Choosing operators to bound an electron attachment energy: two C–O σ bonds of dimethoxymethane with its O4–C5 bond stretched to 3.55 Å

Dimethoxymethane (C₃H₈O₂, SMILES COCOC, with its heavy atoms numbered from the left), with its O4–C5 bond stretched from 1.42 to 3.55 Å. Bond lengths in Å: C3–O4 1.38. We keep 4 electrons in 4 atom-centred combinations of RHF/6-31G orbitals, and freeze the other 38. They are 1 = sp(C3→O4), 2 = sp(O4→C3), 3 = p(O4→C5), 4 = p(C5→O4).

Let a_p and b_p remove an up and a down electron from orbital p, and E_pq = a_p†a_q + b_p†b_q. Then H = Σ h_pq E_pq + ½ Σ (pq|rs) (E_pq E_rs − δ_qr E_ps) is defined by these rounded integrals, with h_pq = h_qp and (pq|rs) = (qp|rs) = (rs|pq). Any others are set to zero. That can drop small repulsion integrals, apart from their mean field, which we add to h. With that and the rounding, this H is only a model of the active space. Energies are in millihartree.
h11 = −1646, h22 = −2476, h33 = −2030, h44 = −824, h12 = −536, h13 = −24, h23 = −43, h24 = 6, h34 = −20
(11|11) = 776, (11|22) = 535, (11|33) = 412, (11|44) = 149, (22|22) = 1043, (22|33) = 747, (22|44) = 165, (33|33) = 722, (33|44) = 178, (44|44) = 572
(12|12) = 16, (13|13) = 7, (23|23) = 69, (34|34) = 2
(11|12) = 34, (11|13) = −4, (11|14) = −4, (11|23) = 5, (22|12) = 11, (22|14) = −3, (22|23) = 8, (22|24) = 4, (22|34) = −11, (33|12) = −3, (33|13) = 4, (33|23) = 11, (33|24) = 2, (33|34) = −10, (44|13) = 6, (44|23) = 3, (44|24) = 2, (44|34) = −13
(13|14) = 2, (13|23) = 7, (14|23) = 3, (23|24) = −2

Let E₁ be the lowest energy of this finite-basis H for 4 electrons with total spin 0 (sector 1), and E₂ that for 5 electrons with total spin 1/2 (sector 2), in the same orbitals. To bound E₂ − E₁ we need both energies from both sides. ⟨H⟩ is linear in the moments γ_pq = ⟨E_pq⟩ and Γ(pq|rs) = ⟨E_pq E_rs⟩ − δ_qr γ_ps, the spin-free one- and two-electron reduced density matrices (RDMs). As H is real, we can take the state to be real, with γ_pq = γ_qp and Γ(pq|rs) = Γ(rs|pq) = Γ(qp|sr). Minimizing ⟨H⟩ over all values of the moments that meet a chosen set of necessary conditions is a semidefinite program, and gives a lower bound (the variational 2-RDM method, or bootstrap).

Our operators are the excitations E_pq, the triplet excitations M_pq = √6 b_p†a_q, the singlet pairs S_pq = b_q a_p + b_p a_q, the triplet pairs T_pq = √6 a_q a_p, the hole pairs S† and T†, and c_p = √2 a_p and c†. The square roots only clear fractions. Averaging a state over all directions of its spin leaves γ and Γ unchanged, so we always do so, for trial states too. Then γ and Γ determine the averages of our operators' products. Normal ordering gives
⟨M_pq†M_rs⟩ = 3δ_pr γ_qs − Γ(qp|rs) − 2Γ(qs|rp)
⟨S_pq†S_rs⟩ = Γ(pr|qs) + Γ(ps|qr)

The N-representability conditions that we impose are:
- Sum rules, two for the number of electrons and one for the total spin: in sector 1, Σ γ_pp = 4, Σ_r Γ(pq|rr) = 3γ_pq and Σ_r Γ(pr|rq) = 0, and in sector 2, Σ γ_pp = 5, Σ_r Γ(pq|rr) = 4γ_pq and Σ Γ(pq|qp) = −4.
- Box bounds: 0 ≤ γ_pp ≤ 2, 0 ≤ Γ(pp|qq) ≤ 4, and any other γ is within ±1 and Γ within ±2.
- ⟨A†A⟩ ≥ 0 for each single operator A above.
- The square O†O has ⟨O†O⟩ ≥ 0 for every real combination O of the operators in a chosen basis, so that their moment matrix ⟨A†B⟩ is positive semidefinite. It has a block for each type of operator, and the constant 1 counts as type E. Complete blocks give the P (S, T), Q (S†, T†) and G (E, M) conditions.

This H is small enough to diagonalize, so we do that first. To make a trial state for each sector, we take the main kets of its exact lowest state, and optimize and round their amplitudes. Each trial state, which we don't normalize, gives an upper bound. In its kets, pq creates the singlet pair a_p†b_q† + a_q†b_p†, pp creates a_p†b_p†, and a lone p creates a_p†.
ψ₁ = 100|22 34⟩ + 88|12 34⟩ + 52|11 34⟩ + 38|12 33⟩ + 37|22 33⟩ + 27|11 33⟩ + 15|22 44⟩ + 10|12 44⟩ − 6|24 33⟩ + 5|11 44⟩ + 5|14 23⟩ − 5|14 33⟩ − 2|11 23⟩ + 2|13 22⟩
Its energy is U₁ ≈ −5761.763. The orbitals hold 0.74, 1.26, 1.08 and 0.92 electrons.

ψ₂ = 200|12 33 4⟩ + 182|22 33 4⟩ + 154|11 33 4⟩ − 55|22 44 3⟩ − 49|12 44 3⟩ − 29|11 44 3⟩ − 7|11 22 4⟩ + 4|22 33 1⟩ + 4|33 44 1⟩ + 4|33 44 2⟩ − 3|11 33 2⟩ − 3|23 44 1⟩
Its energy is U₂ ≈ −5723.453, and its correlation energy, counted from the determinant of its most occupied natural orbitals, is 18.7. The orbitals hold 0.92, 1.08, 1.94 and 1.06 electrons. We also solve each sector with complete blocks beforehand, and use those bounds and the exact energies to decide when to stop.

Each sector's gap is its U minus its lower bound, a gain is a rise of that bound, and the window on E₂ − E₁ is the sum of the two gaps. We use one basis for both sectors. We start with these operators in the basis:
Complete blocks: E, S†, T†
The bounds are then −5768.95 and −5726.80.

At each step we look for single operators or groups of up to three that would rule out either sector's minimizer, and shortlist them by cheap estimates that use the trial states. We try each candidate by solving both sectors again, and keep the one that narrows the window most per operator. Those that we show or work through are picked afterwards: the winner, the best for each sector alone, and a sample that favours the better ones. We give each with the lowest eigenvalue that its block would have at each sector's minimizer. It can gain only where that is negative. Choices are made before rounding, and ties or very near ties are broken arbitrarily. Gains, losses and computed bounds follow from the rounded gaps, so a very small gain or loss shows as zero. Moments, matrix entries, weights and other diagnostics are each rounded from unrounded values, so they can disagree in the last digits, or show as zero when small. Numbers are computed in floating point unless they are called proved. Proved bounds are rounded outwards, and their differences come from the printed numbers. By the minimizer we mean the optimal moments, taken near their analytic centre if they aren't unique.

The dual solution is a certificate: it writes ⟨H⟩ as the bound plus nonnegative terms, such as weighted squares. A term's slack is its value in ψ, so the slacks add up to the gap and show where the bound, or ψ, falls short. In a tight certificate, an operator's square can therefore have a large weight only if the operator nearly annihilates ψ. A certificate's split into squares isn't unique, so squares that we quote in different places can come from different splits.

Step 1. The gaps are 7.19 and 3.35. We try 17 candidates, and show 5.
Sector 2. Slack in each block or other part of the certificate, leaving out any that rounds to zero: E 2.15, S† 1.15, T† 0.05.
Sector 2. Terms with most slack, taking at most one from each block: the square of E22 + 0.94 E11 + 0.77 E33 − 3.13 + … with weight 221 has 1.0; the square of S24† − 0.72 S13† + 0.7 S14† + 0.12 S23† + … with weight 78 has 0.8.
Sector 2. The off-diagonal moments that lower the minimizer's energy most, relative to ψ₂, are Γ(23|23) = −0.024 (−0.015 in ψ₂; coefficient 69 in ⟨H⟩, counting every term with this moment), Γ(12|12) = 0.385 (0.408 in ψ₂; coefficient 16 in ⟨H⟩) and γ13 = 0.0049 (0.0022 in ψ₂; coefficient −48 in ⟨H⟩).
The minimizer in sector 1 has Γ(44|44) = 0 (0.015 in ψ₁), Γ(34|44) = 0.142 (0.115 in ψ₁; coefficient −26 in ⟨H⟩), Γ(33|44) = 0.90 and Γ(34|43) = 0.89. For O = S44 − 0.2 S34,
⟨O†O⟩ = 2Γ(44|44) + 0.04[Γ(33|44) + Γ(34|43)] − 0.8Γ(34|44) = 0.000 + 0.072 − 0.114 = −0.042, against 0.010 in ψ₁.
add | eigenvalue in sector 1 | in sector 2 | gain in sector 1 | in sector 2
M12, M21, M22 | −0.020 | −0.029 | 1.09 | 2.18
M12, M22 | −0.0024 | −0.020 | 0.02 | 1.13
S11, S12 | −0.011 | −0.011 | 0.50 | 0.89
S11, S12, S33 | −0.016 | −0.013 | 0.60 | 1.17
S34, S44 | −0.044 | 0.028 | 1.98 | 0.00
We keep M12, M21 and M22. The operator M22 − 1.1 M21 takes an electron from the antibonding combination of sp(O4→C3) and sp(C3→O4), φ2 − 1.1φ1 (where φ_p is orbital p), which holds only 0.017 electrons. So its square averages to only 0.050 in ψ₂, against 1.7 for M22 alone. The new certificate in sector 2 has M22 in the square of M22 − 0.61 M21 + 0.58 M12, with weight 96, and its cross terms with M22 supply −351 of the coefficient −1072 of γ12 in ⟨H⟩.

Step 2. The gaps are 6.10 and 1.172. We try 21 candidates, and show 7.
Sector 2. Terms with most slack: the square of E32 − 0.85 E31 + 0.82 E11 − 1.31 + … with weight 33 has 0.26; the square of S33† − 0.65 S34† + 0.46 S13† + 0.29 S23† + … with weight 54 has 0.23; the square of T34† + 0.61 T12† + 0.06 T24† + 0.04 T14† + … with weight 79 has 0.15.
The minimizer in sector 2 has Γ(23|42) = −0.111 (−0.128 in ψ₂; coefficient −4 in ⟨H⟩). For A = M22, B = M12, C = M21 and D = M43,
⟨A†A⟩ = 3γ22 − 3Γ(22|22) = 1.7461
⟨A†B⟩ = −3Γ(12|22) = −1.6114, ⟨B†B⟩ = 3γ22 − 2Γ(11|22) − Γ(12|21) = 1.4932
⟨A†C⟩ = 3γ12 − 3Γ(12|22) = 1.3269, ⟨B†C⟩ = −3Γ(12|12) = −1.2188, ⟨C†C⟩ = 3γ11 − 2Γ(11|22) − Γ(12|21) = 1.0139
⟨A†D⟩ = −Γ(22|34) − 2Γ(23|42) = −0.056, ⟨B†D⟩ = −Γ(12|34) − 2Γ(14|32) = −0.034, ⟨C†D⟩ = −Γ(12|43) − 2Γ(13|42) = 0.045, ⟨D†D⟩ = 3γ33 − 2Γ(33|44) − Γ(34|43) = 2.81
So O = A + 0.6B − 0.6C + 0.04D has ⟨O†O⟩ = −0.0035, against 0.0036 in ψ₂.
add | eigenvalue 1 | eigenvalue 2 | gain 1 | gain 2
M11 | −0.0059 | −0.0016 | 0.39 | 0.109
M11, M34, M44 | −0.093 | −0.0065 | 3.19 | 0.272
M24 | −0.00043 | −0.00018 | 0.03 | 0.019
M33 | −0.0045 | −0.0013 | 0.48 | 0.165
M34, M41, M42 | −0.18 | −0.00070 | 0.88 | 0.056
M43 | −0.0078 | −0.0022 | 0.32 | 0.224
S13, S34, S44 | −0.068 | 0.020 | 1.72 | 0.000
We keep M11, M34 and M44. To see why M34 and M44 go together, note that M34|12 44⟩ = −M44|12 34⟩. These kets have amplitudes 10 and 88 in ψ₁, so they cancel in M34 + 0.11 M44. Its square averages to 0.0043 in ψ₁, against 0.047 for M34 alone. The new certificate in sector 1 has M44 in the square of M34 + 0.52 M12 − 0.47 M21 + 0.17 M44 + …, with weight 37.

Step 3. The gaps are 2.906 and 0.900. We try 18 candidates, and show 9.
The minimizer in sector 1 has Γ(13|13) = −0.031 (0.000 in ψ₁; coefficient 7 in ⟨H⟩), Γ(13|23) = 0.025 (0.000 in ψ₁; coefficient 14 in ⟨H⟩), Γ(11|11) = 0.197 (0.205 in ψ₁), Γ(11|12) = 0.327, Γ(11|22) = 0.547, Γ(12|21) = 0.545 and Γ(33|33) = 0.17. For O = S11 − 0.6 S12 + 0.3 S33,
⟨O†O⟩ = 2Γ(11|11) + 0.36[Γ(11|22) + Γ(12|21)] + 0.18Γ(33|33) − 2.4Γ(11|12) + 1.2Γ(13|13) − 0.72Γ(13|23) = 0.394 + 0.393 + 0.031 − 0.785 − 0.037 − 0.018 = −0.022, against 0.032 in ψ₁.
add | eigenvalue 1 | eigenvalue 2 | gain 1 | gain 2
M13 | −0.00049 | −0.000020 | 0.021 | 0.002
M23 | −0.00063 | −0.000025 | 0.028 | 0.003
M23, M31, M32 | −0.0095 | −0.0042 | 0.090 | 0.126
M24, M41, M42 | −0.036 | −0.0010 | 0.108 | 0.031
M31 | −0.00086 | −0.00014 | 0.008 | 0.006
M32 | −0.0025 | −0.00024 | 0.032 | 0.015
M43 | −0.0081 | −0.0017 | 0.047 | 0.159
S11, S12, S33 | −0.016 | 0.0004 | 0.224 | 0.000
S11, S12, S44 | −0.049 | 0.0030 | 0.046 | 0.000
We keep M43, which moves an electron from p(O4→C5) to p(C5→O4) and flips its spin.

Step 4. The gaps are 2.859 and 0.741. We try 16 candidates, and show 6.
Sector 1. Slack by part: E 1.54, M 0.29, S† 0.62, T† 0.41.
Sector 1. Terms with most slack: the square of E31 − 0.97 E23 − 0.86 E32 − 0.54 E13 + … with weight 29 has 0.7; the square of T12† − 0.06 T34† + 0.05 T13† + … with weight 134 has 0.41; the square of S33† − 0.28 S23† + 0.23 S44† + 0.22 S34† + … with weight 59 has 0.31.
Sector 1. Off the diagonal, the energy is lowered most by Γ(23|23) = −0.018 (0.000 in ψ₁; coefficient 69 in ⟨H⟩), Γ(23|32) = −0.723 (−0.711 in ψ₁; coefficient 69 in ⟨H⟩), γ13 = 0.043 (0.032 in ψ₁; coefficient −48 in ⟨H⟩) and Γ(11|12) = 0.327 (0.331 in ψ₁; coefficient 68 in ⟨H⟩).
The minimizer in sector 2 has Γ(13|31) = −0.889 (−0.895 in ψ₂; coefficient 7 in ⟨H⟩) and Γ(13|23) = 0.036 (0.019 in ψ₂; coefficient 14 in ⟨H⟩). For A = M31, B = M32 and C = M23,
⟨A†A⟩ = 3γ11 − 2Γ(11|33) − Γ(13|31) = 0.0634
⟨A†B⟩ = 3γ12 − 2Γ(12|33) − Γ(13|32) = 0.0853, ⟨B†B⟩ = 3γ22 − 2Γ(22|33) − Γ(23|32) = 0.125
⟨A†C⟩ = −3Γ(13|23) = −0.109, ⟨B†C⟩ = −3Γ(23|23) = 0.084, ⟨C†C⟩ = 3γ33 − 2Γ(22|33) − Γ(23|32) = 2.70
So O = A − 0.7B + 0.06C has ⟨O†O⟩ = −0.0052, against 0.0038 in ψ₂.
add | eigenvalue 1 | eigenvalue 2 | gain 1 | gain 2
M23, M31, M32 | −0.0089 | −0.0042 | 0.098 | 0.130
M31 | −0.0014 | −0.00012 | 0.009 | 0.007
M31, M32 | −0.0066 | −0.00041 | 0.052 | 0.021
M33 | 0 | −0.0016 | 0.000 | 0.040
S11, S12, S33 | −0.014 | 0.0009 | 0.190 | 0.000
S11, S12, S44 | −0.025 | 0.0034 | 0.018 | 0.000
We keep M23, M31 and M32. The new certificate in sector 2 has M23 in the square of M31 − 0.68 M32 + 0.3 M22 + 0.05 M23 + …, with weight 30.

Step 5. The gaps are 2.761 and 0.611. We try 13 candidates, and show 8.
The minimizer in sector 2 has Γ(13|23) = 0.030 (0.019 in ψ₂; coefficient 14 in ⟨H⟩) and Γ(13|31) = −0.889 (−0.895 in ψ₂; coefficient 7 in ⟨H⟩). For A = M31, B = M41, C = M23 and D = M13,
⟨A†A⟩ = 3γ11 − 2Γ(11|33) − Γ(13|31) = 0.0642
⟨A†B⟩ = −2Γ(11|34) − Γ(13|41) = −0.2829, ⟨B†B⟩ = 3γ11 − 2Γ(11|44) − Γ(14|41) = 1.305
⟨A†C⟩ = −3Γ(13|23) = −0.0889, ⟨B†C⟩ = −2Γ(13|24) − Γ(14|23) = 0.004, ⟨C†C⟩ = 3γ33 − 2Γ(22|33) − Γ(23|32) = 2.697
⟨A†D⟩ = −3Γ(13|13) = 0.0813, ⟨B†D⟩ = −3Γ(13|14) = −0.004, ⟨C†D⟩ = −2Γ(12|33) − Γ(13|32) = −2.855, ⟨D†D⟩ = 3γ33 − 2Γ(11|33) − Γ(13|31) = 3.116
So O = A + 0.22B + 0.17C + 0.13D has ⟨O†O⟩ = −0.0017, against 0.0011 in ψ₂.
add | eigenvalue 1 | eigenvalue 2 | gain 1 | gain 2
M13 | −0.00023 | −0.000018 | 0.008 | 0.001
M13, M41 | −0.0013 | −0.0029 | 0.021 | 0.143
M13, M41, M42 | −0.013 | −0.0032 | 0.035 | 0.176
M14 | −0.00040 | −0.00077 | 0.014 | 0.009
M33 | 0 | −0.00033 | 0.000 | 0.005
S11, S12, S33 | −0.015 | 0.0012 | 0.217 | 0.000
S12, S22, S33 | −0.0082 | 0.0018 | 0.169 | 0.000
S34, S44 | −0.00017 | 0.020 | 0.000 | 0.000
We keep M13 and M41. The operator M13 + 1.1 M23 puts an electron into the bonding combination of sp(C3→O4) and sp(O4→C3), φ1 + 1.1φ2, which already holds 1.98 electrons. So its square averages to only 0.10 in ψ₂, against 3.1 for M13 alone. The new certificate in sector 2 has M13 in the square of M31 + 0.51 M32 + 0.38 M41 + 0.2 M23 + 0.18 M13 − 0.08 M12 + …, with weight 49, and its cross terms with M13 supply 2.9 of the coefficient 10 of Γ(11|23) in ⟨H⟩.

With 12 operators added, the gaps are 2.740 and 0.468. We stop here, because little is left to gain in this way. Complete blocks would leave 2.079 and 0.359. This is what each of the earlier choices is now worth:
operators | loss in sector 1 if removed | in sector 2
M12, M21, M22 | 2.47 | 2.88
M11, M34, M44 | 2.69 | 0.208
M43 | 0.059 | 0.129
M23, M31, M32 | 0.047 | 0.256

The sum-of-squares certificate for the conditions that we chose, rounded to rational numbers and verified in exact arithmetic, proves E₁ ≥ −5764.504. These are some of its main squares:
weight | operator | slack
822 | E22 + 0.49 E33 + 0.47 E11 − 2.01 + … | 0.33
389 | E11 + 0.58 E21 − 0.3 E12 − 1.17 + … | 0.15
83 | M21 − 0.87 M22 − 0.46 M12 + 0.25 M11 + … | 0.21
38 | E23 − 0.59 E31 + 0.58 E13 + 0.46 E32 + … | 0.71
The sum E11 + E22 counts the electrons in sp(C3→O4) and sp(O4→C3) together, and that number fluctuates much less than its parts: its variance is 0.0023 in ψ₁, against 0.40 for E22 alone.

The sum-of-squares certificate for the conditions that we chose, rounded to rational numbers and verified in exact arithmetic, proves E₂ ≥ −5723.922. These are some of its main squares:
weight | operator | slack
321 | E22 − 0.68 E21 + 0.55 E12 − 0.93 + … | 0.054
55 | M22 − 0.84 M21 + 0.74 M12 − 0.32 M11 + … | 0.050
44 | S33† + 0.74 S12† + 0.58 S22† + 0.38 S11† + … | 0.019
20 | M32 − 0.6 M11 − 0.4 M21 + 0.32 M12 + … | 0.043
The operator E22 − 1.1 E21 takes an electron from the antibonding combination of sp(O4→C3) and sp(C3→O4), φ2 − 1.1φ1, which holds only 0.017 electrons. So its square averages to only 0.058 in ψ₂, against 1.6 for E22 alone.

With the trial states, we have proved −5764.504 ≤ E₁ ≤ −5761.763 and −5723.922 ≤ E₂ ≤ −5723.452, and so 37.841 ≤ E₂ − E₁ ≤ 41.052. In particular, sector 1 is the lower. This holds for this rounded H, and is not a bound for the real molecule. Our earlier diagonalization gave E₂ − E₁ ≈ 38.490.